Consistent marginals for a spin-3/2 Heisenberg strip with one site, two triangles and one square per cell

Each site n ∈ ℤ has a spin Sₙ of length 3/2 (ħ = 1), and

H = Σₙ [0.75 Sₙ·Sₙ₊₁ − Sₙ·Sₙ₊₃ − Sₙ·Sₙ₊₄].

Bound the ground-state energy per site, e, by requiring a cluster's density matrix to look translation invariant.

Gaps and percentages come from the printed, rounded numbers.

On S₁…S₅, sharing each term equally among its copies gives

K = (3/16) (S₁·S₂ + S₂·S₃ + S₃·S₄ + S₄·S₅) − (1/2) (S₁·S₄ + S₂·S₅) − S₁·S₅,

whose translates add up to H. The lowest sectors of K begin at −4.255 for total spin 7/2 (30 multiplets), −4.6883 for 9/2 (20) and −4.199 for 11/2 (10). So e ≥ −4.689 (bounds are verified and rounded outwards). Averaged over translations, the true state has the same reduced density matrix (marginal) on S₁…S₄ and S₂…S₅, and minimizing ⟨K⟩ under that condition raises the bound to −3.381. To see what matters, each row below requires one more operator to have the same mean on all its copies in the cluster. Each was picked for its gain and simplicity, from up to 13 tried at that step. Any last rows that gained almost nothing are left out.

operator | copies' means in the previous optimal density matrix | e ≥ | part of the full gain so far
Sₙ·Sₙ₊₁ | 2.20, −2.83, −2.83, 2.20 | −3.413 | 98%

The multipliers of these conditions add terms that cancel between translates. Rounded, they give the certificate

K′ = 0.35 S₁·S₂ + 0.025 S₂·S₃ + 0.025 S₃·S₄ + 0.35 S₄·S₅ − 0.5 S₁·S₄ − 0.5 S₂·S₅ − S₁·S₅.

The lowest sectors of K′ begin at −3.424 for total spin 3/2, −3.414 for 5/2 and −3.400 for 7/2. So e ≥ −3.424. The last row's −3.413 uses the multipliers before rounding, and the full −3.381 uses all the conditions, in separate certificates.

Matrix-product states of bond dimension χ give e ≤ −2.817 (χ = 2), −2.850 (χ = 4), −3.189 (χ = 8), −3.243 (χ = 16) and −3.260 (χ = 32). The best product state found has −3.1814, so the correlation energy is about 0.0786. The table's three lower bounds impose no condition, equal means for the terms of H, and equal marginals. The gap from the third to −3.260 is given relative to the correlation energy.

cluster | states | no condition | terms of H | marginals | gap | time
S₁…S₅ | 1024 | −4.689 | −3.413 | −3.381 | 154% | 0.6 s
S₁…S₆ | 4096 | −3.815 | −3.380 | −3.364 | 132% | 4 s

Hence −3.364 ≤ e ≤ −3.260. The lower bound comes from the marginals on S₁…S₆, by a separate certificate that is not printed. On S₁…S₆, operators outside H close 13% of the gap left at −3.380.

uncertified mean | optimum on 5 spins | on 6 | trial state
Sₙ·Sₙ₊₁ | −0.796 | −0.769 | −0.651
Sₙ·Sₙ₊₃ | 1.433 | 1.408 | 1.391
Sₙ·Sₙ₊₄ | 1.351 | 1.379 | 1.382

The optimum has entropy 4.26 bits on S₁…S₅ but 4.43 on S₁…S₄, a drop that no translation-invariant state can have. On S₁…S₆ the drop is 0.95 bits.

With coefficient g on O = Sₙ·Sₙ₊₃ + Sₙ·Sₙ₊₄, equal marginals within S₁…S₅ and freshly optimized trial states with χ ≤ 16 give:

g | e ≥ | e ≤ | product state | gap | ⟨O⟩ at the optimum | in the trial state
−0.25 | −2.199 | −2.083 | −1.688 | 29% | 0.172 | −0.033
−0.5 | −2.256 | −2.103 | −1.795 | 50% | 0.270 | 0.211
−1 | −3.381 | −3.218 | −3.1814 | 445% | 2.783 | 2.655
−1.5 | −5.062501 | −5.062499 | −5.062500 | too little correlation energy | 4.500 | 4.500
−2 | −7.312512 | −7.312499 | −7.312500 | too little correlation energy | 4.500 | 4.500